Traces of powers of H for a compass model in a field on an open chain of four sites

Each site has a spin ½ with Pauli matrices X, Y, Z, and a string is a product of these. From symmetries and four moments of the spectrum, bound the lowest eigenvalue E₀ of
  (a) H = 4X₁X₂ + 4Z₂Z₃ + 4X₃X₄ − Y₁ − Y₂ − Y₃ − Y₄
  (b) H = 4X₁X₂ + 4Z₂Z₃ + 4X₃X₄ − Y₁ − 2Y₂ − 2Y₃ − Y₄

Bounds are rounded outwards (lower ones down, upper ones up). Percentages come from the rounded numbers as printed.

(a) Let τ be the trace divided by 16, which picks out the constant term. Then τ(H) = 0 and τ(H²) = 16 + 16 + 16 + 1 + 1 + 1 + 1 = 52. The commuting pairs give
  2(4X₁X₂)(4X₃X₄) = 32X₁X₂X₃X₄
  2(4X₁X₂)(−Y₃) = −8X₁X₂Y₃
  2(4X₁X₂)(−Y₄) = −8X₁X₂Y₄
  2(4Z₂Z₃)(−Y₁) = −8Y₁Z₂Z₃
  2(4Z₂Z₃)(−Y₄) = −8Z₂Z₃Y₄
  2(4X₃X₄)(−Y₁) = −8Y₁X₃X₄
  2(4X₃X₄)(−Y₂) = −8Y₂X₃X₄
  2(−Y₁)(−Y₂) = 2Y₁Y₂
  2(−Y₁)(−Y₃) = 2Y₁Y₃
  2(−Y₁)(−Y₄) = 2Y₁Y₄
  2(−Y₂)(−Y₃) = 2Y₂Y₃
  2(−Y₂)(−Y₄) = 2Y₂Y₄
  2(−Y₃)(−Y₄) = 2Y₃Y₄
so H² = 52 + 32X₁X₂X₃X₄ − 8X₁X₂Y₃ − 8X₁X₂Y₄ − 8Y₁Z₂Z₃ − 8Z₂Z₃Y₄ − 8Y₁X₃X₄ − 8Y₂X₃X₄ + 2Y₁Y₂ + 2Y₁Y₃ + 2Y₁Y₄ + 2Y₂Y₃ + 2Y₂Y₄ + 2Y₃Y₄. Pairing equal strings, τ(H³) = 0 and τ(H⁴) = 52² + 32² + 8² + 8² + 8² + 8² + 8² + 8² + 2² + 2² + 2² + 2² + 2² + 2² = 4136.

By Samuelson's inequality, a value taken by a fraction w of a list is within √(variance·(1/w − 1)) of its mean. With w = 1/16, E₀ ≥ −√(52·15) = −2√195 ≥ −27.9285.

The string Z₁X₂Z₃X₄ anticommutes with every term, so −E₀ is a level of equal multiplicity, and E₀² fills at least 1/8 of the spectrum of H². For H², the variance is τ(H⁴) − τ(H²)². Here the mean is 52 and the variance is 4136 − 2704 = 1432. So E₀² ≤ 52 + √(1432·7) = 52 + 2√2506, and E₀ ≥ −12.3337.

The best mixed state proportional to (H − b)² has as its energy the lower root of τ(H²)x² − τ(H³)x − τ(H²)². From 52x² − 2704 = 0, E₀ ≤ −2√13 ≤ −7.2111. To do better, take these blocks side by side (unnormalized, with Z = 1 on ↑):
  4|↑↑↑⟩ + (−7 + 2i)|↑↑↓⟩ + 2i|↑↓↑⟩ − i|↑↓↓⟩ + i|↓↑↑⟩ + (−1 − 2i)|↓↑↓⟩ − 7|↓↓↑⟩ + (4 − i)|↓↓↓⟩ on sites 1, 2 and 3, with ⟨Y₁⟩ = 38/73, ⟨Y₂⟩ = 31/73, ⟨X₃⟩ = −60/73, ⟨Y₃⟩ = 16/73, ⟨X₁X₂⟩ = −54/73, ⟨Z₂Z₃⟩ = −38/73
  3|↑⟩ + (3 + i)|↓⟩ on site 4, with ⟨X₄⟩ = 18/19, ⟨Y₄⟩ = 6/19
A term's mean is the product of its parts' means in the blocks. This gives ⟨H⟩ = 4·(−54/73) + 4·(−38/73) + 4·(−60/73)·(18/19) − 38/73 − 31/73 − 16/73 − 6/19 ≤ −9.6359.

Hence −12.3337 ≤ E₀ ≤ −9.6359, a gap of 28% of the trial energy's depth below the spectrum's mean (at 0). Numerically (uncertified) E₀ ≈ −9.9540, so the lower bound has 88% of the slack.

(b) Here τ(H²) = 16 + 16 + 16 + 1 + 4 + 4 + 1 = 58. The commuting pairs give
  2(4X₁X₂)(4X₃X₄) = 32X₁X₂X₃X₄
  2(4X₁X₂)(−2Y₃) = −16X₁X₂Y₃
  2(4X₁X₂)(−Y₄) = −8X₁X₂Y₄
  2(4Z₂Z₃)(−Y₁) = −8Y₁Z₂Z₃
  2(4Z₂Z₃)(−Y₄) = −8Z₂Z₃Y₄
  2(4X₃X₄)(−Y₁) = −8Y₁X₃X₄
  2(4X₃X₄)(−2Y₂) = −16Y₂X₃X₄
  2(−Y₁)(−2Y₂) = 4Y₁Y₂
  2(−Y₁)(−2Y₃) = 4Y₁Y₃
  2(−Y₁)(−Y₄) = 2Y₁Y₄
  2(−2Y₂)(−2Y₃) = 8Y₂Y₃
  2(−2Y₂)(−Y₄) = 4Y₂Y₄
  2(−2Y₃)(−Y₄) = 4Y₃Y₄
so H² = 58 + 32X₁X₂X₃X₄ − 16X₁X₂Y₃ − 8X₁X₂Y₄ − 8Y₁Z₂Z₃ − 8Z₂Z₃Y₄ − 8Y₁X₃X₄ − 16Y₂X₃X₄ + 4Y₁Y₂ + 4Y₁Y₃ + 2Y₁Y₄ + 8Y₂Y₃ + 4Y₂Y₄ + 4Y₃Y₄. Pairing equal strings, τ(H³) = 0 and τ(H⁴) = 58² + 32² + 16² + 8² + 8² + 8² + 8² + 16² + 4² + 4² + 2² + 8² + 4² + 4² = 5288.

With w = 1/16, E₀ ≥ −√(58·15) = −√870 ≥ −29.4958.

The string Z₁X₂Z₃X₄ anticommutes with every term, so E₀² fills at least 1/8 of the spectrum of H². Here the mean is 58 and the variance is 5288 − 3364 = 1924. So E₀² ≤ 58 + √(1924·7) = 58 + 2√3367, and E₀ ≥ −13.1929.

From 58x² − 3364 = 0, E₀ ≤ −√58 ≤ −7.6157. To do better, start from the state with Y₁ = Y₂ = Y₃ = Y₄ = 1. With c = cos θ and s = sin θ, U = exp(iθG/2) has U†PU = cP + i·sPG if P anticommutes with G. Apply U in turn for
  G = X₃Z₄, c₁ = 3/5, s₁ = −4/5
  G = X₁Z₂, c₂ = 3/5, s₂ = −4/5
  G = X₂Z₃, c₃ = 12/13, s₃ = 5/13
  G = Z₂X₃, c₄ = 40/41, s₄ = 9/41
Only products of the fixed strings have nonzero means in the starting state, so ⟨X₁X₂⟩ = s₂c₄ = −32/41, ⟨Z₂Z₃⟩ = −c₂s₃c₄ − c₁c₃s₄ = −924/2665, ⟨X₃X₄⟩ = s₁c₃ = −48/65, ⟨Y₁⟩ = c₂ = 3/5, ⟨Y₂⟩ = c₂c₃c₄ − c₁s₃s₄ = 261/533, ⟨Y₃⟩ = c₁c₃c₄ − c₂s₃s₄ = 261/533, ⟨Y₄⟩ = c₁ = 3/5. This gives ⟨H⟩ = 4·(−32/41) + 4·(−924/2665) + 4·(−48/65) − 3/5 − 2·(261/533) − 2·(261/533) − 3/5 ≤ −10.6213.

Hence −13.1929 ≤ E₀ ≤ −10.6213, a gap of 24% of the trial energy's depth below the spectrum's mean (at 0). Numerically E₀ ≈ −10.8985, so the lower bound has 89% of the slack.